Completing the square for H₇⁶⁺ as a piece of the diamond lattice

Nuclei 1–7, each of charge 1, are fixed at (0,2,1), (1,1,2), (1,3,0), (2,0,1), (2,2,3), (3,1,0) and (3,3,2), in units of 1.2/√3. An electron in ℝ³, at distances r₁, …, r₇ from them, has H = −½Δ − 1/r₁ − … − 1/r₇ in atomic units. We bound its ground energy E from below by an inequality that holds point by point.

Bounds are rounded outwards (lower ones down, upper ones up). Gaps, and the percentages of them closed, come from the printed numbers.

For any real vector field F, ‖∇ψ + Fψ‖² ≥ 0 shows that E is at least the infimum of W = V + ½div F − ½|F|², V being H's potential. With unit vectors uᵢ pointing away from the nuclei, div uᵢ = 2/rᵢ. So F = u₁ + u₂ + u₃ + u₄ + u₅ + u₆ + u₇ cancels V exactly, but reaches |F| = 7 far away and proves only E ≥ −24.5.

The point group C₃v makes the sites within {1,4,5} and {3,6,7} equivalent. The distances are
site | to 1 | to 2 | to 3 | to 4 | to 5 | to 6 | to 7
1 | 0 | 1.2 | 1.2 | 1.96 | 1.96 | 2.30 | 2.30
2 | 1.2 | 0 | 1.96 | 1.2 | 1.2 | 1.96 | 1.96
3 | 1.2 | 1.96 | 0 | 2.30 | 2.30 | 1.96 | 1.96

Keep those cusps but let F = Σ fᵢuᵢ weaken with tᵢ = rᵢ/(rᵢ + 1.5). Then V + ½div F = Σ [(fᵢ − Zᵢ)/rᵢ + ½uᵢ·∇fᵢ], Zᵢ being the charges. Tuning the coefficients, and then searching among round ones nearby, gives
f₁ = 1 − 2.4t₁ − 2.6t₁² + 0.5t₁t₂ + 0.9t₁t₃ + 0.5t₁(t₄+t₅) + 0.2t₁(t₆+t₇),
f₂ = 1 − 0.7t₂ − 0.7t₂² + 1.2t₂(t₁+t₄+t₅) + 0.4t₂(t₃+t₆+t₇),
f₃ = 1 − 1.6t₃ − 2t₃² + 0.4t₃t₁ + 0.3t₃t₂ + 0.7t₃(t₄+t₅) + 0.6t₃(t₆+t₇),
and the others by symmetry. Far away every t is 1, so Σ fᵢ = 3×(−1.2) + 4.4 + 3×0.7 = 2.9 and W = −4.205. At some nearer points, in floating point, with W from the two rounded columns before it:
point | all tᵢ | all fᵢ | V + ½div F | ½F² | W
centroid | 0.45 0.36 0.47 0.45 0.45 0.47 0.47 | −0.04 1.45 0.50 −0.04 −0.04 0.50 0.50 | −4.708 | 0.171 | −4.879
midway 1–2 | 0.29 0.29 0.50 0.50 0.50 0.58 0.58 | 0.48 1.37 0.49 −0.22 −0.22 0.27 0.27 | −4.149 | 0.302 | −4.451
midway 1–3 | 0.29 0.50 0.29 0.58 0.58 0.58 0.58 | 0.48 1.63 0.88 −0.46 −0.46 0.28 0.28 | −3.813 | 0.453 | −4.266
midway 2–3 | 0.32 0.40 0.40 0.51 0.51 0.53 0.53 | 0.38 1.48 0.69 −0.24 −0.24 0.36 0.36 | −4.580 | 0.116 | −4.696
midway 1–4 | 0.40 0.32 0.51 0.40 0.53 0.51 0.58 | 0.16 1.41 0.46 0.16 −0.33 0.46 0.25 | −4.248 | 0.530 | −4.778
At a nucleus W stays finite, but can depend on the direction of approach: −4.56 ± 0.25 at 1, −4.26 ± 0.44 at 2 and −4.04 ± 0.70 at 3. The lowest value that a search finds is −4.884, at the distances 0.19, 1.3, 1.3, 2.1, 2.1, 2.5, 2.5 from the nuclei. Points prove nothing between them, so interval arithmetic covers space, up to symmetry, with about 50000 boxes, and proves W ≥ −4.89 in all of them and beyond. Hence E ≥ −4.89.

W is concave in the coefficients, so tuning them is a convex problem. The proved floors below come from unrounded coefficients, tuned with a penalty on their size and a margin far away to spare boxes; the last column is the optimum without those, on sample points and uncertified. If ten million boxes give no proof, the penalty is raised, and the table counts only the last try. Gaps are measured from the top of −4.6420 ≤ E ≤ −4.6392, which 14 Sturmian shells give in 3.4 s.
terms in fᵢ | coefficients | E ≥ | gap/(−E) | boxes | time | optimum
tᵢ | 3 | −6.47 | 39% | 2000 | 0.6 s | −6.42
up to tᵢ² | 6 | −6.43 | 39% | 20000 | 0.6 s | −6.37
up to tᵢ⁴ | 12 | −5.14 | 11% | 30000 | 0.8 s | −5.12
up to tᵢ², tᵢtⱼ | 16 | −4.78 | 3.0% | 300000 | 5.2 s | −4.77
up to tᵢ³, tᵢtⱼ | 19 | −4.698 | 1.3% | 1000000 | 15 s | −4.696
up to tᵢ⁴, tᵢtⱼ, tᵢ²tⱼ, tᵢtⱼ² | 42 | −4.665 | 0.56% | 6000000 | 60 s | −4.658

From the optimum −6.37, two more powers of tᵢ close 72% of the gap, and the products tᵢtⱼ instead close 92%. Leaving out one product and its symmetric partners lowers the optimum −4.77 to −4.82 for t₁t₂ (1.2 apart) and −4.80 for t₁t₃ (1.2 apart), but widens the fourth row's optimal gap by under a fifth for t₁t₄ (1.96 apart), t₁t₆ (2.30 apart), t₂t₃ (1.96 apart) or t₃t₆ (1.96 apart).